The one-dimensional soft-Coulomb model of H₄

Four electrons on a continuous line repel by w(r) = 1/√(r² + 1), in atomic units. Fixed nuclei of charges 1, 1, 1 and 1 at x = −3, −1.5, 1.5 and 3 attract each with v(x) = −1/√((x + 3)² + 1) − 1/√((x + 1.5)² + 1) − 1/√((x − 1.5)² + 1) − 1/√((x − 3)² + 1). E is the lowest triplet. Nuclear repulsion is not included.

Bounds, including those on v, orbital energies and Onsager's cost, are rounded outwards (lower ones down, upper ones up). Gaps and the percentage recovered come from the printed numbers.

Cutting the line at ±16 with Neumann conditions can only lower E, and v ≥ −0.256 outside. With one, two, three or four electrons out there, their repulsion dropped and the rest bounded as below, the energy is at least −4.341 − 0.256 = −4.597, −3.398 − 2 × 0.256 = −3.910, −1.891 − 3 × 0.256 = −2.659 or −4 × 0.256 = −1.024. So a lower bound for |x| < 16 holds on the whole line, up to −4.597.

At the nuclei, v(1.5) = −1/√21.25 − 1/√10 − 1 − 1/√3.25 = −2.088 and v(3) = −1/√37 − 1/√21.25 − 1/√3.25 − 1 = −1.936. Inside the cuts, orbitals 1 to 5 have energies of at least −1.891, −1.763, −1.382, −1.098, −0.798. Dropping w gives E ≥ −2 × 1.891 − 1.763 − 1.382 = −6.927.

Onsager: w is positive definite, so the four electrons with countercharges 0.8, 0.8, 0.8 and 0.8 at −3, −1.5, 1.5 and 3 have energy ≥ 0, self-terms included. In place of their repulsion, v becomes −0.2/√((x + 3)² + 1) − 0.2/√((x + 1.5)² + 1) − 0.2/√((x − 1.5)² + 1) − 0.2/√((x − 3)² + 1), at a cost of ½(4 + 0.8² + 0.8² + 0.8² + 0.8²)w(0) + 1.28w(1.5) + 0.64w(3) + 1.28w(4.5) + 0.64w(6) ≤ 4.576. The new levels inside the cuts give E ≥ −2 × 0.349 − 0.245 − 0.117 − 4.576 = −5.636, recovering 57% of w's effect (about 2.26).

A preliminary trial state gives E ≤ −4.65. Bazley's inequality w ≥ P[P(w + c)⁻¹P]⁻¹P − c holds for any projection P and shift c > 0. If P keeps the orbital products with energy under the cutoff −4.65 + 6c, all others stay at or above −4.65, and a finite matrix gives the bound. Projected singly, the pairs in the orbitals (1,1,2,3), even or odd under exchange, would trade means for harmonic means:
pair | number | ⟨w⟩ | 1/⟨1/(w + 0.05)⟩ − 0.05
(1,1) even | 1 | 0.534 | 0.421
(1,2) odd | 1.5 | 0.489 − 0.195 ≈ 0.294 | 0.263
(1,2) even | 0.5 | 0.489 + 0.195 ≈ 0.684 | 0.597
(1,3) odd | 1.5 | 0.459 − 0.091 ≈ 0.368 | 0.320
(1,3) even | 0.5 | 0.459 + 0.091 ≈ 0.550 | 0.380
(2,3) odd | 1 | 0.439 − 0.088 ≈ 0.351 | 0.271
First order is about −6.927 + 0.534 + 1.5 × 0.294 + 0.5 × 0.684 + 1.5 × 0.368 + 0.5 × 0.550 + 0.351 ≈ −4.432. The cutoff −4.35 keeps 392 triplets and gives −4.676. The best trial state's main configurations in the first eight orbitals have these uncertified weights.
orbitals | energy | in that matrix's lowest state | in the best trial state
(1,1,2,3) | −2 × 1.891 − 1.763 − 1.382 = −6.927 | 0.6371 | 0.6313
(1,1,2,5) | −2 × 1.891 − 1.763 − 0.798 = −6.343 | 0.1424 | 0.1447
(1,2,2,4) | −1.891 − 2 × 1.763 − 1.098 = −6.515 | 0.0799 | 0.0778
(1,1,3,4) | −2 × 1.891 − 1.382 − 1.098 = −6.262 | 0.0619 | 0.0639
(1,2,3,3) | −1.891 − 1.763 − 2 × 1.382 = −6.418 | 0.0264 | 0.0250
(2,2,3,4) | −2 × 1.763 − 1.382 − 1.098 = −6.006 | 0.0121 | 0.0123
(1,2,3,5) | −1.891 − 1.763 − 1.382 − 0.798 = −5.834 | 0.0088 | 0.0092
all others | – | 0.0314 | 0.0358

Rayleigh–Ritz with walls at ±16 gives upper bounds, and gaps are relative to w's effect, 2.26.
c | cutoff | Neumann states | lower | upper | gap | time
0.05 | −4.35 | 392 | −4.676 | −4.663 | 0.58% | 0.34 s
0.2 | −3.45 | 1368 | −4.6692 | −4.6650 | 0.19% | 1.8 s
At the fixed cutoff −4.35, c = 0.0025 gives −4.677, c = 0.025 gives −4.676, c = 0.05 gives −4.676 and c = 0.055 gives only the omitted states' −4.35 − 6 × 0.055 = −4.68. Altogether −4.6692 ≤ E ≤ −4.6650.

Moving the four nuclei gives:
spacings | nuclear repulsion | that plus E
0.5, 2, 0.5 | 2w(0.5) + w(2) + 2w(2.5) + w(3) = 3.2951 | [−2.249, −2.211]
1, 2.5, 1 | 2w(1) + w(2.5) + 2w(3.5) + w(4.5) = 2.5520 | [−2.4962, −2.4867]
1.5, 3, 1.5 | 2w(1.5) + w(3) + 2w(4.5) + w(6) = 2.02389 | [−2.6454, −2.6411]
2, 3.5, 2 | 2w(2) + w(3.5) + 2w(5.5) + w(7.5) = 1.6591 | [−2.7058, −2.6962]
3, 4.5, 3 | 2w(3) + w(4.5) + 2w(7.5) + w(10.5) = 1.2085 | [−2.6997, −2.6946]